Weighted cluster bounds for the extended Hubbard model on the tetragonal lattice at n = 1

Spin-½ electrons move on an infinite three-dimensional lattice. The bond vectors, in the lattice basis, are of two types:
  α (in the layers): (1,0,0), (0,1,0), with t = 1, V = −0.5
  β (between layers): (0,0,1), with t = 0.5, V = −0.25
Each site has six bonds.

  H = Σ_bonds [−t T_ij + V q_i q_j] + Σ_sites (U/2) q_i²,

with T_ij = Σ_σ (c†_iσ c_jσ + h.c.) and q_i = n_i − 1. Here U = 6. There is n = 1 electron per site, and e is the ground-state energy per site. How well do clusters of 2 to 8 sites bound e from below?

Bounds are rounded outwards (lower ones down, upper ones up), and levels are rounded down unless marked “about”. Unless stated otherwise, gaps and percentages come from the printed numbers.

Single bonds. Sharing each site's terms equally among its bonds writes H as a sum of two-site operators h.
  α, 2 per cell: h = −T_12 − 0.5 q_1 q_2 + 0.5(q_1² + q_2²). Its covalent and even ionic singlets form [[0, −2], [−2, 1.5]]. With N = 0 to 4 electrons the lowest levels are 0.5, −0.5, 0.75 − 0.25√73 ≥ −1.3861, −0.5 and 0.5.
  β, 1 per cell: h = −0.5 T_12 − 0.25 q_1 q_2 + 0.5(q_1² + q_2²). Its covalent and even ionic singlets form [[0, −1], [−1, 1.25]]. The levels are 0.75, 0, 0.625 − 0.125√89 ≥ −0.5543, 0 and 0.75.
The minima add, so e ≥ 2 × (−1.3861) − 0.5543 = −3.3265.

Upper bounds come from trial states. Uncorrelated sites, filled at random so as to minimize just the on-site terms, have energy 0. A Hartree–Fock state in a doubled cell (local spins up to 0.41, hardly any net spin) gives e ≤ −0.6191. Separate rods holding 5/9 of the bonds, in matrix-product states of bond dimension 50, give e ≤ −0.5351. A gap is the distance from a lower bound to −0.6191, relative to the energy 0.6191 gained over the uncorrelated sites.

Anderson's clusters. Averaging a ground state over the lattice's symmetries keeps its energy and gives equivalent terms equal means. So if a cluster operator h has the same total coefficient, for each type of term, as one cell of H, then e = ⟨h⟩, which is at least the lowest level λ of h over all sectors of particle number and Sᶻ. Particle–hole symmetry makes a chemical potential unnecessary. A cluster's means refer to the lowest state of h, or to a mixture if there are several. The table gives the lower bound on e when each total is shared equally, and when the shares are optimized. Sites are named by position, so 100 is the site at (1,0,0).
row | sites | shape | bonds | largest sector | equal weights | optimized | gap | seconds
(a) | 000 001 010 | path | 1α 1β | 9 | −2.8581 | −2.5874 | 318% | <0.1
(b) | 000 001 010 011 | 4-ring | 2α 2β | 36 | −2.4797 | −2.4797 | 301% | <0.1
(c) | 000 001 010 100 | star | 2α 1β | 36 | −1.9846 | −1.7235 | 178% | <0.1
(d) | 000 001 010 100 110 | 4-ring, one dangling site | 4α 1β | 100 | −1.6095 | −1.4897 | 141% | 0.2
(e) | 001 010 011 021 111 | star | 3α 1β | 100 | −1.6762 | −1.3559 | 119% | 0.1
(f) | 000 001 010 011 100 110 | two 4-rings | 5α 2β | 400 | −1.4915 | −1.3790 | 123% | 0.4
(g) | 011 101 110 111 121 211 | star | 4α 1β | 400 | −1.5190 | −1.1426 | 85% | 0.3
(h) | 000 001 010 011 100 101 110 | three 4-rings | 6α 3β | 1225 | −1.4360 | −1.3048 | 111% | 1
(i) | 011 101 110 111 112 121 211 | star | 4α 2β | 1225 | −1.4892 | −1.0520 | 70% | 0.6
(j) | 000 001 010 011 100 101 110 111 | six 4-rings | 8α 4β | 4900 | −1.2754 | −1.2754 | 106% | 1
(k) | 011 021 101 110 111 112 121 211 | 4-ring, four dangling sites | 6α 2β | 4900 | −1.4290 | −1.0462 | 69% | 5
Optimized, (g) with 6 sites beats every equal-weight row. At equal size, optimized (c) beats (b), (e) beats (d), (g) beats (f), (i) beats (h) and (k) beats (j) despite having fewer bonds.

Number the sites as listed, from 1. Row (a) has bonds α 13, β 12. Its optimized weights round to
  h = −2 T_13 − 0.5 T_12 + 1.98 q_1² + 1.02 q_3² − q_1 q_3 − 0.25 q_1 q_2.
With 0, 1, 2, … electrons the lowest levels are about 1.75, −0.71, −2.589, −2.587, −2.589, −0.71, 1.75. The proved minimum gives e ≥ −2.5889. A separate certificate, not shown, has less rounded coefficients, and its own minimum over all particle numbers gives −2.5874.

Row (e) has bonds α 13 34 35, β 23. Its optimized weights round to
  h = −2(T_13 + T_34 + T_35)/3 − 0.5 T_23 + 0.09(q_1² + q_4² + q_5²)/3 + 2.91 q_3² − (q_1 q_3 + q_3 q_4 + q_3 q_5)/3 − 0.25 q_2 q_3.
The levels are about 1.75, −0.53, −1.354, −1.349, −1.356, −1.356, −1.356, −1.349, −1.354, −0.53, 1.75. The proved minimum gives e ≥ −1.3560. A separate certificate with less rounded coefficients gives −1.3559.

Row (g) has bonds α 14 24 45 46, β 34. Its optimized weights round to
  h = −2(T_14 + T_24 + T_45 + T_46)/4 − 0.5 T_34 + 0.06(q_1² + q_2² + q_5² + q_6²)/4 + 0.02 q_3² + 2.92 q_4² − (q_1 q_4 + q_2 q_4 + q_4 q_5 + q_4 q_6)/4 − 0.25 q_3 q_4.
The levels are about 1.75, −0.44, −1.142, −1.135, −1.131, −1.134, −1.143, −1.134, −1.131, −1.135, −1.142, −0.44, 1.75. The proved minimum gives e ≥ −1.1426.

Row (k) has bonds α 12 15 27 35 57 58, β 45 56. In its certificate, h is the sum over rows of the coefficient times the average of the operators.
operators | equal share | mean at equal shares (uncertified) | optimized coefficient, rounded
T_ij on α bonds, total −2:
  T_12, T_27 | 1/3 | 1.10 | −0.08
  T_15, T_57 | 1/3 | 0.59 | −1
  T_35, T_58 | 1/3 | 0.94 | −0.92
q_i², total 3:
  q_1², q_7² | 1/4 | 0.21 | 0.22
  q_2² | 1/8 | 0.28 | 0.02
  q_3², q_8² | 1/4 | 0.15 | 0.04
  q_4², q_6² | 1/4 | 0.08 | 0
  q_5² | 1/8 | 0.37 | 2.72
q_i q_j on α bonds, total −1:
  q_1 q_2, q_2 q_7 | 1/3 | −0.12 | −0.22
  q_1 q_5, q_5 q_7 | 1/3 | −0.03 | −0.42
  q_3 q_5, q_5 q_8 | 1/3 | −0.09 | −0.36
The terms that leave no choice add −0.5(T_45 + T_56)/2 − 0.25(q_4 q_5 + q_5 q_6)/2.
The levels are about 1.75, −0.39, −1.043, −1.044, −1.042, −1.040, −1.047, −1.047, −1.046, −1.047, −1.047, −1.040, −1.042, −1.044, −1.043, −0.39, 1.75. The proved minimum gives e ≥ −1.0469. A separate certificate with less rounded coefficients gives −1.0462. Equal weights let ⟨T_12⟩ exceed ⟨T_15⟩ by 0.51, and the optimum brings both to about 0.75.

Reweighting (k) gains 0.3828, or 47% of its gap at equal weights. By the unrounded bounds of separate runs, reweighting only q_i² gives 63% of that gain, only T_ij gives 13% and only q_i q_j gives 9%. Reweighting all but q_i² gives 14%, all but T_ij gives 80% and all but q_i q_j gives over 99%.

The gap 0.4271 of (k) splits among the terms of H by the difference of their uncertified means:
term | coefficient per site | mean in the bound | in the best trial state | part of the gap
T_ij on α bonds | −2 | 0.7544 | 0.4987 | 0.5114
T_ij on β bonds | −0.5 | 0.4253 | 0.2467 | 0.0893
q_i² | 3 | 0.2095 | 0.1562 | −0.1599
q_i q_j on α bonds | −1 | −0.0439 | −0.0311 | −0.0128
q_i q_j on β bonds | −0.25 | −0.0119 | −0.0076 | −0.0011
These approximate parts add up to 0.4269.

Result: −1.0462 ≤ e ≤ −0.6191, a gap of 69%. The lower bound comes from the separate certificate for row (k).